Six-state clock model on the centred square lattice, with J₁, J₂ and J₂′

The infinite centred square lattice consists of the integer points (x, y), of type A where x + y is even and B where it is odd, with metric R² = x² + y². Each site has an angle φ that is a multiple of 60°, and H = Σ 2J cos(φᵢ − φⱼ), counting each pair once, with couplings labelled by symmetry class.

class | R² | example | pairs per site
1 | 1 | (0,0) to (1,0), A–B | 2
2 | 2 | (0,0) to (1,1), A–A | 1
2′ | 2 | (1,0) to (0,1), B–B | 1

Bound the ground-state energy per site, E₀, for (J₁, J₂, J₂′) = (4, 2, 1), (2, 2, −1), (−10, −3, 11) and (−2, 2, −1).

With spatial averages C = ⟨2cos(φᵢ − φⱼ)⟩, the energy per site is E = 2J₁C₁ + J₂C₂ + J₂′C₂′. An inequality that holds in every state of a small cluster can be averaged over all the cluster's symmetry images. That makes it a linear constraint on these moments in any configuration, periodic or not. Below, a, b, c, … are the values on a cluster's sites, in order, and brackets give the classes of their pairs. Each step adds a constraint that the last optimum violates, and minimizes E again. The steps were picked from a wider search, with the final certificate known.

For (4, 2, 1), E = 8C₁ + 2C₂ + C₂′. Term by term, E ≥ −22 at the moments (C₁, C₂, C₂′) = (−2, −2, −2).
On the right triangle a (0,0), b (1,0), c (1,1) [ab, bc in class 1; ac in 2], with [ab] for 2cos(a − b), 3[ab] + 2[ac] + 3[bc] ≥ −8 in all 6³ states, so L₁ = 4 + 3C₁ + C₂ ≥ 0. It was −4 at the last optimum; now linear programming gives E ≥ −14 at (−2, 2, −2).
On the right triangle a (0,0), b (1,0), c (0,1) [ab, ac in 1; bc in 2′], 3[ab] + 3[ac] + 2[bc] ≥ −8 in all 6³ states, so L₂ = 4 + 3C₁ + C₂′ ≥ 0. It was −4; now E ≥ −34/3 at (−2/3, −2, −2).
On the sites of L₂, [ab] + [ac] + 2[bc] ≥ −4 in all 6³ states, so L₃ = 2 + C₁ + C₂′ ≥ 0. It was −2/3; now E ≥ −11 at (−1, −1, −1).
On the square a (0,0), b (1,0), c (0,1), d (1,1) [ab, ac, bd, cd in 1; ad in 2; bc in 2′], 3[ab] + 3[ac] + 4[ad] + 2[bc] + 3[bd] + 3[cd] ≥ −12 in all 6⁴ states, so L₄ = 6 + 6C₁ + 2C₂ + C₂′ ≥ 0. It was −3; now E ≥ −10 at (−2, 2, 2).
The certificate is E + 10 = L₄ + 2(2 + C₁), in which no term is negative. From above, a search of periodic cells suggests φ = 240° on type A and φ = 60° on type B. Per cell 2cos(φᵢ − φⱼ) sums to −8 over 4, 4 over 2 and 4 over 2 pairs, which matches the optimum, so E₀ = −10.
Relative to the ordering energy (a uniformly random configuration’s energy minus this one’s), 10, the gap went 120%, 40%, 13%, 10%, 0, and dropping one constraint reopens it to 10% (L₄). For general couplings the multipliers are J₂/2 on L₄, 2J₁ − 3J₂ on (2 + C₁) and (J₂ − 2J₂′)/2 on (2 − C₂′). Varying J₂′ alone, the proof holds for J₂′ ≤ 1.

For (2, 2, −1), E = 4C₁ + 2C₂ − C₂′. With L₁ to L₄, E ≥ −26/3 at (−2/3, −2, 2).
On the sites of L₁, [ab] + 2[ac] + [bc] ≥ −4 in all 6³ states, so L₅ = 2 + C₁ + C₂ ≥ 0. It was −2/3; now E ≥ −8 at (−1, −1, 2).
The certificate is E + 8 = L₁ + L₅ + (2 − C₂′). Take φ = 300° at (0,0); φ = 60° at (1,1); otherwise φ = 180°, with periods (2,0), (0,2) (4-site √2×√2 cell). Per cell 2cos(φᵢ − φⱼ) sums to −8 over 8, −4 over 4 and 8 over 4 pairs, which matches the optimum, so E₀ = −8.
Relative to the ordering energy, 8, the gap went 8.3%, 0, and dropping one constraint reopens it to 8.3% (L₅). Dropping just L₁ costs nothing. The simpler choice of φ = 240° on type A and φ = 60° on type B has moments (−2, 2, 2), so the certificate's nonzero term is L₅ = 2, and it lies 2 above the lower bound.

For (−10, −3, 11), E = −20C₁ − 3C₂ + 11C₂′. With L₁ to L₅, E ≥ −68 at (2, 2, −2).
On the sites of L₂, −3[ab] − 3[ac] + 2[bc] ≥ −8 in all 6³ states, so L₆ = 4 − 3C₁ + C₂′ ≥ 0. It was −4; now E ≥ −124/3 at (2/3, 2, −2).
On the sites of L₂, −[ab] − [ac] + 2[bc] ≥ −4 in all 6³ states, so L₇ = 2 − C₁ + C₂′ ≥ 0. It was −2/3; now E ≥ −37 at (1, 2, −1).
The certificate is E + 37 = (9/2)L₆ + (13/2)L₇ + 3(2 − C₂). Take φ = 120° at (1,0); φ = 0° at (0,1); otherwise φ = 60°, with periods (2,0), (0,2) (4-site √2×√2 cell). Per cell 2cos(φᵢ − φⱼ) sums to 8 over 8, 8 over 4 and −4 over 4 pairs, which matches the optimum, so E₀ = −37.
Relative to the ordering energy, 37, the gap went 84%, 12%, 0, and dropping one constraint reopens it to 24% (L₆) or 12% (L₇). As C₁ = 1 − (1/2)L₆ + (1/2)L₇, any configuration within ε of E₀ has 1 − (1/9)ε ≤ C₁ ≤ 1 + (1/13)ε.

For (−2, 2, −1), E = −4C₁ + 2C₂ − C₂′. With L₁ to L₇, E ≥ −14 at (2, −2, 2).
On the sites of L₁, −3[ab] + 2[ac] − 3[bc] ≥ −8 in all 6³ states, so L₈ = 4 − 3C₁ + C₂ ≥ 0. It was −4; now E ≥ −26/3 at (2/3, −2, 2).
On the sites of L₁, −[ab] + 2[ac] − [bc] ≥ −4 in all 6³ states, so L₉ = 2 − C₁ + C₂ ≥ 0. It was −2/3; now E ≥ −8 at (1, −1, 2).
The certificate is E + 8 = L₈ + L₉ + (2 − C₂′). Take φ = 120° at (0,0); φ = 0° at (1,1); otherwise φ = 60°, with periods (2,0), (0,2) (4-site √2×√2 cell). Per cell 2cos(φᵢ − φⱼ) sums to 8 over 8, −4 over 4 and 8 over 4 pairs, which matches the optimum, so E₀ = −8.
Relative to the ordering energy, 8, the gap went 75%, 8.3%, 0, and dropping one constraint reopens it to 25% (L₈) or 8.3% (L₉). For general couplings the multipliers are (−2J₁ − J₂)/2 on L₈, (2J₁ + 3J₂)/2 on L₉ and −J₂′ on (2 − C₂′). Varying J₂ alone, the proof holds for 4/3 ≤ J₂ ≤ 4. Below 4/3 the structure is beaten by φ = 0° everywhere, with moments (2, 2, 2).

The searches whose results were kept took 0.1 s.